The dipole moment μ_y of acetanilide from energy bounds alone

Acetanilide, C₈H₉NO, has the SMILES CC(=O)Nc1ccccc1, whose order numbers its heavy atoms. Its heavy atoms are held planar, with these (x, y, z) in Å and their images under x → −x: C1 (0, 0.48, −3.45), C2 (0, −0.31, −2.15), O3 (0, −1.53, −2.13), N4 (0, 0.48, −1.02), C5 (0, 0.10, 0.34), C6 (0, 1.13, 1.29), C7 (0, 0.84, 2.65), C8 (0, −0.49, 3.09), C9 (0, −1.51, 2.14), C10 (0, −1.23, 0.77), H on C1 (0, −0.22, −4.28), H on C1 (0.89, 1.12, −3.52). The other hydrogens lie on the outer bisectors, with N–H = 1.01 Å and C–H = 1.09 Å. π means odd in x. Ĥ is the Coulomb Hamiltonian of 6 of its 12 valence π electrons (66 electrons in all are frozen) in 8 orbitals: π₄² π₅² π₆² of Hartree–Fock (RHF) in 6-31G, and the 5 virtual π combinations closest to the STO-3G space. Its rounded integrals define a finite-basis problem, not the continuum one. Energies are in mEh, with totals counted from E(RHF) = −437.344 Eh. The Fock levels are π₄ −437, π₅ −337, π₆ −306 (27% on C8), π₇ 208 (27% on C2), π₈ 233 (27% on C7), π₉ 277 (30% on C2), π₁₀ 462 and π₁₁ 651 (49% on H). Percentages are uncertified weights of orbitals on atoms (all H together) and, below, of vectors in excitations i → a of the RHF determinant (only the largest are listed).

ψ is the lowest of 1176 ¹A′ states (in Cs), and A is the dipole moment μ_y, Σqy over all charges q, about the centre of nuclear charge (in D). Operators are projected on these states. Enclose ⟨A⟩ in ψ from the concavity of the lowest energy of Ĥ + λA, using a sharp floor under the second level and these trial states, found anew at each λ in fixed orbitals: configuration interaction truncated by excitation rank. Bounds are rounded outwards. Widths are taken from the printed bounds; other table entries, intermediate steps and diagnostics use unrounded values.

As exceptions, the worked example's bounds on ⟨A⟩, its δ, each λ* and ratios quoted in the text come from the printed numbers. The Ritz bound U is rounded up, and Temple's L down.

Shell by shell, RHF gives 1.368 (frozen electrons) + 2×1.285 (π₄) + 2×0.112 (π₅) − 2×0.066 (π₆) ≈ 4.03. A's spectrum lies between A₋ = −27 and A₊ = 28.8. With ψ as a trial state, the lowest ¹A′ level of Ĥ + λ(A − 4) obeys E₀(λ) ≤ E₀(0) + λ(⟨A⟩ − 4). So ⟨A⟩ is enclosed by a Ritz bound U ≥ E₀(0) and Temple's L = E − σ²/(β − E) ≤ E₀(±λ), where E and σ are a trial state's mean energy and spread. β is the second level (at λ = 0, 47% π₆ → π₈) rounded down, and is proved by an untimed Cholesky factorization after lifting the lowest state. λ is in mEh per D.

CISDT (466 functions) has U = −49.03. At λ = 10, L = −57.256 − 46.852²/(213 + 57.256) ≈ −65.38, so ⟨A⟩ ≥ 4 + (−65.38 + 49.03)/10 ≈ 2.3. At λ = −10, L = −59.047 − 48.490²/(209 + 59.047) ≈ −67.82, so ⟨A⟩ ≤ 4 + (−49.03 + 67.82)/10 ≈ 5.9.
λ | E | σ | β | L | ⟨A⟩
−50 | −282.43 | 33.9 | 11 | −286.37 | ≤ 8.8
−20 | −87.34 | 42.9 | 184 | −94.12 | ≤ 6.3
−10 | −59.05 | 48.5 | 209 | −67.82 | ≤ 5.9
−5 | −51.76 | 50.0 | 216 | −61.10 | ≤ 6.5
−2 | −49.57 | 50.3 | 218 | −59.03 | ≤ 9.0
0 | −49.03 | 50.2 | 219 | −58.45 | –
2 | −49.22 | 50.0 | 219 | −58.53 | ≥ −0.8
5 | −50.87 | 49.1 | 218 | −59.86 | ≥ 1.8
10 | −57.26 | 46.9 | 213 | −65.38 | ≥ 2.3
20 | −83.68 | 40.0 | 192 | −89.49 | ≥ 1.9
50 | −272.47 | 30.6 | 18 | −275.71 | ≥ −0.6

Summed over excited states, the uncertified curvature −E₀″(0) is χ = 2×3.87²/405 (45% π₅ → π₇) + 2×2.26²/441 (25% π₆ → π₉) + 2×2.71²/461 (38% π₅ → π₉) + 2×2.11²/471 (34% π₄ → π₇) + … ≈ 0.179. If the uncertainty δ = U − L(0) = 9.42 and χ stayed constant, ±λ would give a width of 2δ/λ + χλ, which is least, 3.7, at λ* = √(18.84/0.179) ≈ 10. Of the actual 3.6, rounding aside, about 51% comes from curvature, 40% from the errors of L and the rest from the error of U.

For each trial space, trying round λ in a range set by λ*, the excitation gap and A's spread, and with the width in units of 0.0648, the distance from RHF's 4.0298 to the uncertified true 4.0946:
trial | dimension | ms each | δ | λ* | best λ tried | lower | upper | width
RHF | 1 | <0.1 | 190 | 46 | ±20 | −13 | 22 | 540
CISD | 136 | 0.8 | 14 | 13 | ±10 | 1.6 | 6.7 | 79
CISDT | 466 | 7 | 9.4 | 10 | ±10 | 2.3 | 5.9 | 56
CISDTQ | 901 | 50 | 0.19 | 1.5 | ±2 | 3.82 | 4.38 | 8.6
CISDTQ5 | 1126 | 100 | 0.093 | 1.0 | ±1 | 3.91 | 4.28 | 5.7

From CISDT to CISDTQ5, δ shrinks 100-fold and the width 9.7-fold. Every interval contains the RHF value, 4.0298, so the direction of the correlation shift is not decided. ⟨A⟩ is positive, as CISD is the first to prove. Of the uncertified shift, 0.0648, changes of occupation (chiefly π₅ −0.057, π₆ −0.052, π₇ +0.037, π₈ +0.056 and π₉ +0.029) supply 0.0202. The other 0.0446 is off-diagonal, A_pq times the density matrix, with its largest terms from π₇–π₉ (2×0.627×(−0.0189) ≈ −0.024), π₄–π₉ (2×1.59×0.00632 ≈ 0.020) and π₈–π₁₀ (2×4.53×0.00199 ≈ 0.018).